Checking a proposed bound for the transverse-field Ising model on a triangle

Each site has a spin ½ with Pauli matrices X, Y, Z, and a string is a product of these. A bound on the lowest eigenvalue E₀ is claimed by adding the numbered lines. Is the proof sound, and is the claim true?
  (a) H = −2Z₁Z₂ − 2Z₁Z₃ − 2Z₂Z₃ − 3X₁ − 3X₂ − 3X₃
    (1) −3X₁ − 2Z₁Z₂ ≥ −3, as when one string is ±1 the rest have mean 0
    (2) −3X₂ − 2Z₂Z₃ ≥ −3, as when one string is ±1 the rest have mean 0
    (3) −3X₃ − 2Z₁Z₃ ≥ −3, as when one string is ±1 the rest have mean 0
    Claim: E₀ ≥ −9
  (b) H = −2Z₁Z₂ − 2Z₁Z₃ − 2Z₂Z₃ − 5X₁ − 5X₂ − 5X₃
    (1) −2Z₁Z₂ − 2Z₁Z₃ − 2Z₂Z₃ ≥ −2, as the strings commute, and their product keeps the three terms from all being negative
    (2) −5X₁ ≥ −5
    (3) −5X₂ ≥ −5
    (4) −5X₃ ≥ −5
    Claim: E₀ ≥ −17

Proved bounds are rounded outwards (lower ones down, upper ones up). Percentages come from the rounded numbers as printed.

(a) Line by line:
(1) (−3X₁ − 2Z₁Z₂)² = 13, so the minimum is −√13, not −3. It is reached where no one string is ±1.
(2) (−3X₂ − 2Z₂Z₃)² = 13, so the minimum is −√13, not −3. It is reached where no one string is ±1.
(3) (−3X₃ − 2Z₁Z₃)² = 13, so the minimum is −√13, not −3. It is reached where no one string is ±1.
The left sides add up to H. With lines (1), (2) and (3) corrected, the argument proves only E₀ ≥ −√13 − √13 − √13 = −3√13 ≥ −10.8167, against the claimed −9.

For an upper bound, take the state (unnormalized, with Z = 1 on ↑):
  2|↑↑↑⟩ + |↑↑↓⟩ + |↑↓↑⟩ + |↑↓↓⟩ + |↓↑↑⟩ + |↓↑↓⟩ + |↓↓↑⟩ + 2|↓↓↓⟩ on sites 1, 2 and 3, with ⟨X₁⟩ = ⟨X₂⟩ = ⟨X₃⟩ = 6/7, ⟨Z₁Z₂⟩ = ⟨Z₁Z₃⟩ = ⟨Z₂Z₃⟩ = 3/7
This gives ⟨H⟩ = −2·(3/7) − 2·(3/7) − 2·(3/7) − 3·(6/7) − 3·(6/7) − 3·(6/7) = −72/7 ≤ −10.2857. That is below the claimed bound, so the claim is false.

Hence −10.8167 ≤ E₀ ≤ −10.2857, a gap of 5.2% of the trial energy's depth below the spectrum's mean (at 0). Numerically (uncertified) E₀ ≈ −10.2915, so the lower bound has 99% of the slack.

(b) Line by line:
(1) (−Z₁Z₂)(−Z₁Z₃) = Z₂Z₃, so when the first two terms are negative the third is negative too. The least value is −6, not −2.
(2) (−5X₁)² = 25, so the minimum is −5.
(3) (−5X₂)² = 25, so the minimum is −5.
(4) (−5X₃)² = 25, so the minimum is −5.
The left sides add up to H. With line (1) corrected, the argument proves only E₀ ≥ −6 − 5 − 5 − 5 = −21, against the claimed −17.

For an upper bound, take the state:
  3|↑↑↑⟩ + 2|↑↑↓⟩ + 2|↑↓↑⟩ + 2|↑↓↓⟩ + 2|↓↑↑⟩ + 2|↓↑↓⟩ + 2|↓↓↑⟩ + 3|↓↓↓⟩ on sites 1, 2 and 3, with ⟨X₁⟩ = ⟨X₂⟩ = ⟨X₃⟩ = 20/21, ⟨Z₁Z₂⟩ = ⟨Z₁Z₃⟩ = ⟨Z₂Z₃⟩ = 5/21
This gives ⟨H⟩ = −2·(5/21) − 2·(5/21) − 2·(5/21) − 5·(20/21) − 5·(20/21) − 5·(20/21) = −110/7 ≤ −15.7142. That does not contradict the claim.

On any set of mutually anticommuting strings P, Σ⟨P⟩² ≤ 1, because the operator Σ⟨P⟩P has the mean Σ⟨P⟩² and squares to that same number. These inequalities can be added with weights. The weighted sets
  1 × {Z₁Z₂, X₁}
  1 × {Z₁Z₃, X₃}
  1 × {Z₂Z₃, X₂}
add up to ⟨Z₁Z₂⟩² + ⟨Z₁Z₃⟩² + ⟨Z₂Z₃⟩² + ⟨X₁⟩² + ⟨X₂⟩² + ⟨X₃⟩² ≤ 3. By Cauchy–Schwarz, with each squared coupling divided by its coefficient in that sum,
  ⟨H⟩² ≤ 3·(4 + 4 + 4 + 25 + 25 + 25) = 261,
so E₀ ≥ −3√29 ≥ −16.1555. The claim is true, though its proof was not sound.

Hence −16.1555 ≤ E₀ ≤ −15.7142, a gap of 2.8% of the trial energy's depth below the spectrum's mean (at 0). Numerically E₀ ≈ −15.7178, so the lower bound has over 99% of the slack.